The curvature of the energy in N for atoms coupled to cavities on two triangles that share a side

The bonds ⟨ij⟩ are 1–2, 1–3, 2–3, 2–4, 3–4. N bosonic excitations hop by −Σ t(bᵢ†bⱼ + bⱼ†bᵢ). On sites 1 and 4 a two-level atom holds at most one, at energy δ, and elsewhere a cavity holds any number, at energy 0. With E(N) the lowest eigenvalue, is G = E(N + 1) + E(N − 1) − 2E(N) positive?
  (a) N = 4; t = 1; δ = 2
  (b) N = 4; t = 1; δ = −6

Bounds are rounded outwards (lower ones down, upper ones up). Percentages come from the rounded numbers as printed.

(a) Take N = 3. Use the symmetric wavefunction ψ of the N positions, labelled by the sites' occupations. A hop from a site with n bosons then carries a factor n. No off-diagonal element is positive, so by Perron–Frobenius some ground state is nonnegative and has every symmetry. Up to the site permutations (1 4) and (2 3), the amplitudes (with their weights) are ψ₁ on 1200 (12), ψ₂ on 1110 (12), ψ₃ on 1101 (12), ψ₄ on 0300 (2), ψ₅ on 0210 (6). The weight w counts the configurations that share an amplitude, times N!/Π nᵢ!. H is symmetric for the squared norm Σ wψ², and ⟨H⟩ = Σ wψ(Hψ)/Σ wψ². On the amplitudes, H acts as
  (Hψ)₁ = 2ψ₁ − 2ψ₂ − 2ψ₃ − ψ₄ − ψ₅
  (Hψ)₂ = −2ψ₁ + 2ψ₂ − 2ψ₃ − 2ψ₅
  (Hψ)₃ = −2ψ₁ − 2ψ₂ + 3ψ₃
  (Hψ)₄ = −6ψ₁ − 3ψ₅
  (Hψ)₅ = −2ψ₁ − 4ψ₂ − ψ₄ − 2ψ₅
For any positive ψ, the lowest level is a weighted average of the entry-by-entry ratios Hψ/ψ, as the overlap of ψ with that nonnegative ground state shows. So the least ratio is a lower bound (Barta), while ⟨H⟩ is an upper bound. ψ = (15, 15, 7, 35, 35) gives Hψ = (−84, −84, −39, −195, −195), with ratios of about −5.6, −5.6, −5.57, −5.57, −5.57. The least gives E(3) ≥ −28/5 = −5.6, and ⟨H⟩ = (−15120 − 15120 − 3276 − 13650 − 40950)/(2700 + 2700 + 588 + 2450 + 7350) ≤ −5.5812.

Take N = 4. The amplitudes (with their weights) are ψ₁ on 1300 (16), ψ₂ on 1210 (48), ψ₃ on 1201 (24), ψ₄ on 1111 (24), ψ₅ on 0400 (2), ψ₆ on 0310 (8), ψ₇ on 0220 (6). Now
  (Hψ)₁ = 2ψ₁ − 3ψ₂ − 3ψ₃ − ψ₅ − ψ₆
  (Hψ)₂ = −ψ₁ − ψ₃ − 2ψ₄ − ψ₆ − ψ₇
  (Hψ)₃ = −2ψ₁ − 2ψ₂ + 4ψ₃ − 2ψ₄
  (Hψ)₄ = −4ψ₂ − 2ψ₃ + 4ψ₄
  (Hψ)₅ = −8ψ₁ − 4ψ₆
  (Hψ)₆ = −2ψ₁ − 6ψ₂ − ψ₅ − 3ψ₇
  (Hψ)₇ = −8ψ₂ − 4ψ₆
ψ = (9, 9, 4, 4, 22, 22, 22) gives Hψ = (−65, −65, −28, −28, −160, −160, −160), with ratios of about −7.22, −7.22, −7, −7, −7.27, −7.27, −7.27. The least gives E(4) ≥ −80/11 ≥ −7.2728, and ⟨H⟩ = (−9360 − 28080 − 2688 − 2688 − 7040 − 28160 − 21120)/(1296 + 3888 + 384 + 384 + 968 + 3872 + 2904) = −1549/214 ≤ −7.2383.

Take N = 5. The amplitudes (with their weights) are ψ₁ on 1400 (20), ψ₂ on 1310 (80), ψ₃ on 1301 (40), ψ₄ on 1220 (60), ψ₅ on 1211 (120), ψ₆ on 0500 (2), ψ₇ on 0410 (10), ψ₈ on 0320 (20). Now
  (Hψ)₁ = 2ψ₁ − 4ψ₂ − 4ψ₃ − ψ₆ − ψ₇
  (Hψ)₂ = −ψ₁ + 2ψ₂ − ψ₃ − 3ψ₄ − 3ψ₅ − ψ₇ − ψ₈
  (Hψ)₃ = −2ψ₁ − 2ψ₂ + 4ψ₃ − 3ψ₅
  (Hψ)₄ = −4ψ₂ + 2ψ₄ − 4ψ₅ − 2ψ₈
  (Hψ)₅ = −2ψ₂ − ψ₃ − 2ψ₄ + 2ψ₅
  (Hψ)₆ = −10ψ₁ − 5ψ₇
  (Hψ)₇ = −2ψ₁ − 8ψ₂ − ψ₆ − 4ψ₈
  (Hψ)₈ = −4ψ₂ − 6ψ₄ − 2ψ₇ − 3ψ₈
ψ = (12, 12, 5, 12, 5, 31, 31, 31) gives Hψ = (−106, −106, −43, −106, −43, −275, −275, −275), with ratios of about −8.83, −8.83, −8.6, −8.83, −8.6, −8.87, −8.87, −8.87. The least gives E(5) ≥ −275/31 ≥ −8.8710, and ⟨H⟩ = (−25440 − 101760 − 8600 − 76320 − 25800 − 17050 − 85250 − 170500)/(2880 + 11520 + 1000 + 8640 + 3000 + 1922 + 9610 + 19220) = −380/43 ≤ −8.8372.

Hence G ≥ −8.871 − 5.6 − 2·(−7.2383) = 0.0056 and G ≤ −8.8372 − 5.5812 − 2·(−7.2728) = 0.1272, a range of 207% of the uncertified numerical value 0.0587. So G > 0, and at any chemical potential μ strictly between −1.6383 and −1.6327, E − μN is lower at N = 4 than at 3 or 5.

(b) Take N = 3. Up to the site permutations (1 4) and (2 3), the amplitudes (with their weights) are ψ₁ on 1200 (12), ψ₂ on 1110 (12), ψ₃ on 1101 (12), ψ₄ on 0300 (2), ψ₅ on 0210 (6). Now
  (Hψ)₁ = −6ψ₁ − 2ψ₂ − 2ψ₃ − ψ₄ − ψ₅
  (Hψ)₂ = −2ψ₁ − 6ψ₂ − 2ψ₃ − 2ψ₅
  (Hψ)₃ = −2ψ₁ − 2ψ₂ − 13ψ₃
  (Hψ)₄ = −6ψ₁ − 3ψ₅
  (Hψ)₅ = −2ψ₁ − 4ψ₂ − ψ₄ − 2ψ₅
ψ = (13, 13, 35, 7, 7) gives Hψ = (−188, −188, −507, −99, −99), with ratios of about −14.46, −14.46, −14.49, −14.14, −14.14. The least gives E(3) ≥ −507/35 ≥ −14.4858, and ⟨H⟩ = (−29328 − 29328 − 212940 − 1386 − 4158)/(2028 + 2028 + 14700 + 98 + 294) ≤ −14.4735.

Take N = 4. The amplitudes (with their weights) are ψ₁ on 1300 (16), ψ₂ on 1210 (48), ψ₃ on 1201 (24), ψ₄ on 1111 (24), ψ₅ on 0400 (2), ψ₆ on 0310 (8), ψ₇ on 0220 (6). Now
  (Hψ)₁ = −6ψ₁ − 3ψ₂ − 3ψ₃ − ψ₅ − ψ₆
  (Hψ)₂ = −ψ₁ − 8ψ₂ − ψ₃ − 2ψ₄ − ψ₆ − ψ₇
  (Hψ)₃ = −2ψ₁ − 2ψ₂ − 12ψ₃ − 2ψ₄
  (Hψ)₄ = −4ψ₂ − 2ψ₃ − 12ψ₄
  (Hψ)₅ = −8ψ₁ − 4ψ₆
  (Hψ)₆ = −2ψ₁ − 6ψ₂ − ψ₅ − 3ψ₇
  (Hψ)₇ = −8ψ₂ − 4ψ₆
ψ = (12, 12, 23, 23, 8, 8, 8) gives Hψ = (−193, −193, −370, −370, −128, −128, −128), with ratios of about −16.08, −16.08, −16.09, −16.09, −16, −16, −16. The least gives E(4) ≥ −370/23 ≥ −16.0870, and ⟨H⟩ = (−37056 − 111168 − 204240 − 204240 − 2048 − 8192 − 6144)/(2304 + 6912 + 12696 + 12696 + 128 + 512 + 384) ≤ −16.0835.

Take N = 5. The amplitudes (with their weights) are ψ₁ on 1400 (20), ψ₂ on 1310 (80), ψ₃ on 1301 (40), ψ₄ on 1220 (60), ψ₅ on 1211 (120), ψ₆ on 0500 (2), ψ₇ on 0410 (10), ψ₈ on 0320 (20). Now
  (Hψ)₁ = −6ψ₁ − 4ψ₂ − 4ψ₃ − ψ₆ − ψ₇
  (Hψ)₂ = −ψ₁ − 6ψ₂ − ψ₃ − 3ψ₄ − 3ψ₅ − ψ₇ − ψ₈
  (Hψ)₃ = −2ψ₁ − 2ψ₂ − 12ψ₃ − 3ψ₅
  (Hψ)₄ = −4ψ₂ − 6ψ₄ − 4ψ₅ − 2ψ₈
  (Hψ)₅ = −2ψ₂ − ψ₃ − 2ψ₄ − 14ψ₅
  (Hψ)₆ = −10ψ₁ − 5ψ₇
  (Hψ)₇ = −2ψ₁ − 8ψ₂ − ψ₆ − 4ψ₈
  (Hψ)₈ = −4ψ₂ − 6ψ₄ − 2ψ₇ − 3ψ₈
ψ = (6, 6, 9, 6, 9, 5, 5, 5) gives Hψ = (−106, −106, −159, −106, −159, −85, −85, −85), with ratios of about −17.67, −17.67, −17.67, −17.67, −17.67, −17, −17, −17. The least gives E(5) ≥ −53/3 ≥ −17.6667, and ⟨H⟩ = (−12720 − 50880 − 57240 − 38160 − 171720 − 850 − 4250 − 8500)/(720 + 2880 + 3240 + 2160 + 9720 + 50 + 250 + 500) = −1076/61 ≤ −17.6393.

Hence G ≥ −17.6667 − 14.4858 − 2·(−16.0835) = 0.0145 and G ≤ −17.6393 − 14.4735 − 2·(−16.087) = 0.0612, a range of 89% of the numerical value 0.0524. So G > 0, and at any chemical potential μ strictly between −1.5977 and −1.5832, E − μN is lower at N = 4 than at 3 or 5.